Which of P, Q, G, T1 and T2 are needed: 12 electrons in 8 orbitals of dinitrogen tetroxide with its N4–O6 bond stretched to 1.80 Å

Dinitrogen tetroxide (N₂O₄, SMILES O=[N+]([O-])[N+](=O)[O-], with its heavy atoms numbered from the left), with its N4–O6 bond stretched from 1.18 to 1.80 Å. It lies in the xy plane. Bond lengths in Å: N4–O5 1.18. We keep 12 electrons in 8 localized RHF/6-31G orbitals, and freeze the other 34. Filled in the mean field: 1 = s(O6), 2 = sp(N4), 3 = πz(N4–O5), 4 = p(O1), 5 = p(O6), 6 = pz(O6). Empty: 7 = πz*(N4–O5), 8 = σ*(N4–O6).

H = Σ h_pq E_pq + ½ Σ (pq|rs)(E_pq E_rs − δ_qr E_ps), where E_pq = a_p†a_q + b_p†b_q, and a and b annihilate up and down electrons. Our bounds are for this finite model, defined by these rounded integrals, with h_pq = h_qp, (pq|rs) = (qp|rs) = (rs|pq) and all others zero. Repulsion integrals under 6 were replaced by their mean field. All energies are in millihartree.
h11 = −6281, h22 = −5229, h33 = −3893, h44 = −3389, h55 = −5607, h66 = −5572, h77 = −3849, h88 = −5591, h12 = −160, h14 = −27, h15 = 38, h18 = 250, h24 = −89, h25 = 16, h28 = 270, h36 = −55, h37 = −577, h45 = 8, h48 = 127, h67 = 241
(11|11) = 800, (11|22) = 370, (11|33) = 222, (11|44) = 191, (11|55) = 761, (11|66) = 755, (11|77) = 251, (11|88) = 733, (22|22) = 762, (22|33) = 453, (22|44) = 242, (22|55) = 363, (22|66) = 364, (22|77) = 533, (22|88) = 446, (33|33) = 577, (33|44) = 192, (33|55) = 223, (33|66) = 227, (33|77) = 576, (33|88) = 266, (44|44) = 738, (44|55) = 197, (44|66) = 190, (44|77) = 206, (44|88) = 200, (55|55) = 780, (55|66) = 698, (55|77) = 250, (55|88) = 681, (66|66) = 768, (66|77) = 256, (66|88) = 677, (77|77) = 609, (77|88) = 304, (88|88) = 742
(12|12) = 13, (15|15) = 155, (16|16) = 153, (18|18) = 140, (23|23) = 40, (26|26) = 6, (27|27) = 66, (28|28) = 79, (37|37) = 197, (56|56) = 38, (58|58) = 36, (67|67) = 16, (68|68) = 36, (78|78) = 8
(11|18) = 7, (11|24) = 14, (11|28) = −111, (11|37) = 46, (11|48) = −29, (11|67) = −74, (22|12) = 6, (22|14) = 6, (22|18) = −70, (22|28) = 124, (22|36) = 21, (22|37) = 167, (22|67) = 21, (33|18) = −33, (33|28) = 73, (33|36) = −6, (33|37) = −45, (33|67) = 41, (44|14) = −6, (44|15) = −19, (44|18) = −14, (44|24) = −16, (44|25) = −6, (44|28) = 10, (44|37) = 33, (44|48) = 27, (55|12) = 8, (55|18) = −12, (55|24) = 14, (55|28) = −98, (55|37) = 45, (55|48) = −26, (55|67) = −65, (66|12) = 8, (66|18) = −12, (66|24) = 13, (66|28) = −96, (66|37) = 45, (66|48) = −26, (66|67) = −75, (77|18) = −38, (77|28) = 92, (77|37) = 11, (77|67) = 40, (88|12) = 10, (88|18) = −23, (88|24) = 14, (88|28) = −84, (88|37) = 65, (88|48) = −28, (88|67) = −55
(12|18) = −39, (12|28) = −6, (14|18) = −8, (15|25) = 6, (15|58) = −9, (16|17) = −22, (16|23) = 8, (16|26) = 6, (16|27) = 9, (16|68) = −8, (18|28) = −9, (18|37) = −14, (18|67) = −6, (23|26) = 9, (23|27) = 51, (23|38) = 11, (23|78) = 16, (25|58) = −11, (26|27) = 12, (26|68) = −11, (27|38) = 14, (27|78) = 21, (28|37) = 40, (28|48) = 8, (28|67) = 25, (36|37) = 23

We want the energy E of the lowest singlet to within 3. In which order should the standard conditions be added, and which make others redundant? The variational 2-RDM (two-electron reduced density matrix) lower bound, or bootstrap, is a semidefinite program. Its unknowns are the one- and two-body moments (expectation values), and it minimizes ⟨H⟩ under conditions that the true state meets. The moments that it finds, the minimizer, need not be those of any state. They can be taken real, and averaged over spin rotations and the changes of orbitals' signs that leave H unchanged. They obey the sum rules ⟨N⟩ = 12, ⟨E_pq N⟩ = 12⟨E_pq⟩ and ⟨S²⟩ = 0, with ⟨b_p†a_q S₊⟩ = 0 since S₊ = Σ a_p†b_p annihilates a singlet. The usual conditions are ⟨O†O⟩ ≥ 0 for every O that removes two electrons (the P condition), adds two (Q) or moves one (G), and each splits into a singlet and a triplet block by the spin of O. We start with P alone. We leave aside doublet T2, which is by far the largest block. At each step we try several further conditions, and keep the cheapest that meets the target, or else the cheapest that gains at least two thirds as much as the best.

For orbital 1, say, α1 = a1†a1, β1 = b1†b1, α1′ = 1 − α1, n1 = E11, m1 = 2 − n1, S1 is its spin, and z1, s1 and d1 project on zero, single and double occupation. A configuration lists the number of electrons in each orbital. The upper bound comes from a truncated configuration-interaction (CI) trial state, here multireference CISD (up to two electrons moved from 22222200 or 22022220), at −34615.204. Its main configurations, with their weights rounded down, are 22222200 90.1%, 22022220 5.2%, 21222111 0.97%, 22220202 0.81%, 22222002 0.81%, 02222202 0.44%. We build several such states with the help of full CI, which is affordable here, and pick one with a small error. Full CI also guides the search, by showing how much is left to gain. Numbers are computed in floating point unless they are called proved. Proved bounds are rounded outwards. Unproved energies and gains can be off by 1 in their last digit, as we round them so that they add up. Working uses the printed numbers, an expectation value given without working uses the unrounded moments, and a 0 may be a small number rounded.

Step 1. P alone gives −47409.534, which leaves a gap of 12794.330. We show a few of the moments, rounded, in units of 10⁻³. We mostly pick ones that differ a lot from the trial state's, or that a test below depends on.
moment | meaning | trial state | minimizer
m2 | holes in sp(N4) | 21 | −3669
z2 | sp(N4) empty | 3 | −4255
m1m2 | holes in s(O6) times holes in sp(N4) | 0 | 35194
m2n8 | holes in sp(N4) times electrons in σ*(N4–O6) | 22 | −6596
S1·S2 | spin correlation of s(O6) and sp(N4) | 0 | −3472
E81 | an electron from s(O6) to σ*(N4–O6) | 11 | 2020
E82 | an electron from sp(N4) to σ*(N4–O6) | −58 | 1018
Against the trial state, the minimizer changes the terms of H that move no electrons by −8425.26. Among the others, it saves most on moving an electron from sp(N4) to σ*(N4–O6) (−2226.44), then an electron from s(O6) to σ*(N4–O6) (−1907.52).

To find the numbered tests, we scan thousands of simple inequalities at the minimizer, and pick a few that it breaks, favouring short ones with a large estimated gain.

(1) This tests a diagonal element of G on sp(N4), with u = α2′.
⟨u†u⟩ = ⟨α2′⟩ = −1834, which is impossible. The trial state gives 10.7.

(2) An odd number of electrons in s(O6) and sp(N4) leaves a net spin. With Y = m1 − m2 − 2 n8 + 1 and T = S1 + S2, Y + 2Tz is odd, so its square is at least 1, and averaging over rotations gives 3Y² + 4T² ≥ 3.
⟨Y²⟩ = ⟨1 + 3 m1 − m2 + 2 z1 + 2 z2 + 8 d8 − 2 m1m2 − 4 m1n8 + 4 m2n8⟩ = 1000 + 3(−3040) − (−3669) + 2(−4027) + 2(−4255) + 8(257) − 2(35194) − 4(−358) + 4(−6596) = −114299
⟨T²⟩ = ⟨¾ s1 + ¾ s2 + 2 S1·S2⟩ = ¾(5014) + ¾(4840) + 2(−3472) = 446.5
⟨3Y² + 4T² − 3⟩ = 3(−114299) + 4(446.5) − 3000 = −344111, which is impossible. The trial state gives 727.

Erdahl's T1 condition is ⟨O†O + OO†⟩ ≥ 0 for any sum O of products of three annihilators. The three-body terms cancel. T2 is like T1, but for products of a creator followed by two annihilators. Doublet or quartet limits O to that spin.
A condition's cost is its number of Lagrange multipliers: one for an equation or inequality, and r(r + 1)/2 for each spin block with r rows, which makes 6304 for P, Q and G. Its least eigenvalue is that of its matrix at the current minimizer, in the moments' units, with a row for each distinct product of operators. Its gain is the rise in the bound when we add it and solve again.
condition | cost | least eigenvalue | gain
singlet Q | 666 | −4907 | 7655.471
triplet Q | 406 | −1997 | 7498.334
singlet G | 2080 | −29533 | 12636.495
triplet G | 2080 | −14766 | 8889.905
doublet T1 | 14196 | −4951 | 9312.665
quartet T1 | 1596 | −2000 | 5535.498
quartet T2 | 25200 | −14768 | 12093.225
We keep singlet G, and the gap falls to 157.835.

Step 2.
moment | meaning | trial state | minimizer
n8 | electrons in σ*(N4–O6) | 64 | 561
z3 | πz(N4–O5) empty | 54 | 105
S5·S6 | spin correlation of p(O6) and pz(O6) | 0 | −362
E82 | an electron from sp(N4) to σ*(N4–O6) | −58 | −210
E65² | a pair from p(O6) to pz(O6) | 17 | −961
With K = n7 + n8 electrons excited, ⟨K(K − 1)⟩/⟨K⟩ would be 1 for double excitations alone. It is 1.04 in the trial state and 1.82 in the minimizer, whose excitations come in larger bunches.

(3) This tests the amplitude for moving a pair from p(O6) to pz(O6) with the Q operators u = a5†b5† and v = a6†b6†.
⟨u†u⟩ = ⟨α5′β5′⟩ = −75, which is already impossible
⟨v†v⟩ = ⟨α6′β6′⟩ = −89, which is already impossible
⟨u†v⟩ = ⟨a6†b6†b5a5⟩ = −481
For O = u + v, ⟨O†O⟩ = −75 + (−89) + 2(−481) = −1126, which is impossible. The trial state gives 35.

(4) W = S3·S7 − S3·S4 vanishes unless πz(N4–O5) has an unpaired electron. If only orbital 7 has one too, W ≥ −¾, and if only 4 has, W ≥ −¼. If both have, W is 0 in the quartet and ±½√3 in the doublets. So, rounding down, W ≥ −⅞ s3.
⟨⅞ s3 + S3·S7 − S3·S4⟩ = ⅞(−120) + (−37) − 37 = −179, which is impossible. The trial state gives 3.4.

condition | cost | least eigenvalue | gain
singlet Q | 666 | −602 | 134.032
triplet Q | 406 | −91 | 50.564
triplet G | 2080 | −487 | 48.691
doublet T1 | 14196 | −519 | 59.415
quartet T1 | 1596 | −37 | 0.858
quartet T2 | 25200 | −527 | 117.482
The last addition has cut the gain of quartet T1 from 5535.498 to 0.858. We keep singlet Q, and the gap falls to 23.803.

Step 3.
moment | meaning | trial state | minimizer
m3 | holes in πz(N4–O5) | 113 | 96
m6 | holes in pz(O6) | 33 | 110
n7n8 | electrons in πz*(N4–O5) times electrons in σ*(N4–O6) | 20 | 149
S3·S8 | spin correlation of πz(N4–O5) and σ*(N4–O6) | 1 | 22
E82 | an electron from sp(N4) to σ*(N4–O6) | −58 | −129
⟨K(K − 1)⟩/⟨K⟩ is 1.69, against 1.04 in the trial state.

(5) This tests the spins and occupations of πz(N4–O5) and πz*(N4–O5) with the Q operators u = a3†b7† and v = b3†a7†.
⟨u†u⟩ = ⟨α3′β7′⟩ = ⟨α3′ − α3′β7⟩ = 48 − 58 = −10, which is already impossible
⟨v†v⟩ = ⟨β3′α7′⟩ = ⟨β3′ − β3′α7⟩ = 48 − 58 = −10, which is already impossible
⟨u†v⟩ = ⟨−a3†b7†b3a7⟩ = −12
For O = u + v, ⟨O†O⟩ = −10 + (−10) + 2(−12) = −44, which is impossible. The trial state gives 0.9.

(6) This tests a diagonal element of T2 on πz(N4–O5) and σ*(N4–O6), with u = b3†a3b8, writing (u,v) for ⟨u†v + vu†⟩.
(u,u) = ⟨α3β3′β8 + α3′β3β8′⟩ = ⟨α3′ − α3′β3′ − α3′β8 + β3′β8⟩ = 48 − 65 − 32 + 18 = −31, which is impossible. The trial state gives 2.4.

condition | cost | least eigenvalue | gain
triplet Q | 406 | −24 | 12.693
triplet G | 2080 | −36 | 6.607
doublet T1 | 14196 | −47 | 10.557
quartet T1 | 1596 | −9.3 | 0.782
quartet T2 | 25200 | −45 | 19.068
We keep quartet T2, and the gap falls to 4.735.

Step 4. The unit is now 10⁻⁴.
moment | meaning | trial state | minimizer
m6 | holes in pz(O6) | 329 | 600
m3n7 | holes in πz(N4–O5) times electrons in πz*(N4–O5) | 2230 | 2284
n7n8 | electrons in πz*(N4–O5) times electrons in σ*(N4–O6) | 203 | 726
E82 | an electron from sp(N4) to σ*(N4–O6) | −582 | −713
E72² | a pair from sp(N4) to πz*(N4–O5) | −717 | −943
Against the trial state, the minimizer changes the terms of H that move no electrons by +6.71. Among the others, it saves most on moving an electron from sp(N4) to σ*(N4–O6) (−2.77), then a pair from sp(N4) to σ*(N4–O6) (−2.60), then two electrons from sp(N4) and πz(N4–O5) to πz*(N4–O5) and σ*(N4–O6) (−1.88).
⟨K(K − 1)⟩/⟨K⟩ is 1.34, against 1.04 in the trial state.

(7) This tests the amplitude for moving a pair from sp(N4) to πz*(N4–O5) with the T1 operators u = a3a7b7, v = a3b3a7 and w = a2b2a3.
(u,u) = ⟨α3α7β7 + α3′α7′β7′⟩ = ⟨α3′ − α3′α7 − α3′β7 + α7β7⟩ = 580 − 574 − 568 + 571 = 9
(v,v) = ⟨α3β3α7 + α3′β3′α7′⟩ = ⟨α7 + α3′β3′ − α3′α7 − β3′α7⟩ = 760 + 536 − 574 − 568 = 154
(w,w) = ⟨α2β2α3 + α2′β2′α3′⟩ = ⟨1 − α2′ − β2′ − α3′ + α2′β2′ + α2′α3′ + β2′α3′⟩ = 10000 − 158 − 158 − 580 + 61 + 11 + 30 = 9206
(u,v) = ⟨b7†b3α3′ − b7†b3α7⟩ = −53 − (−14) = −39
(u,w) = ⟨a7†b7†b2a2⟩ = −471
(v,w) = ⟨−a7†b3†b2a2⟩ = −11
For O = 18u + 4v + w, (O,O) = 324(9) + 16(154) + 9206 + 144(−39) + 36(−471) + 8(−11) = −8074, which is impossible. The trial state gives 2466.

condition | cost | least eigenvalue | gain
triplet Q | 406 | −1.0 | 0.026
triplet G | 2080 | −0.32 | 0.001
doublet T1 | 14196 | −39 | 1.038
quartet T1 | 1596 | 17 | 0.000
We keep doublet T1, and the gap falls to 3.697.

In one more step we solve with 3 conditions, but the one that we would keep narrows the gap by only 2%. We stop without it.

The bound falls short of the target.

T2′ extends T2 by letting each of its two squares add its own single annihilators, on any of the same orbitals, to O.
We are left with singlet P, triplet P, singlet G, singlet Q, quartet T2 and doublet T1, which cost 43214 and leave 3.697. For comparison, P, Q and G leave 9.308, and all nine blocks leave 3.620. Adding all of T2′ to those, at a cost of 164856, would leave 0.835.

For the conditions that we kept, the Lagrange multipliers write H as a constant plus terms with nonnegative expectation values (a sum-of-squares certificate, too long to print). Rounding them and the trial state, checking in exact arithmetic and rounding the result outwards proves −34618.902 ≤ E ≤ −34615.204.
Evaluating the certificate in the trial state shows where the remaining gap is, rounded so as to add up: 1.593 in singlet G, 0.690 in singlet Q, 1.184 in quartet T2 and 0.230 in doublet T1. The other conditions have under 0.001 each. Full CI gives −34615.760, so 0.556 of the gap is the trial state's own error.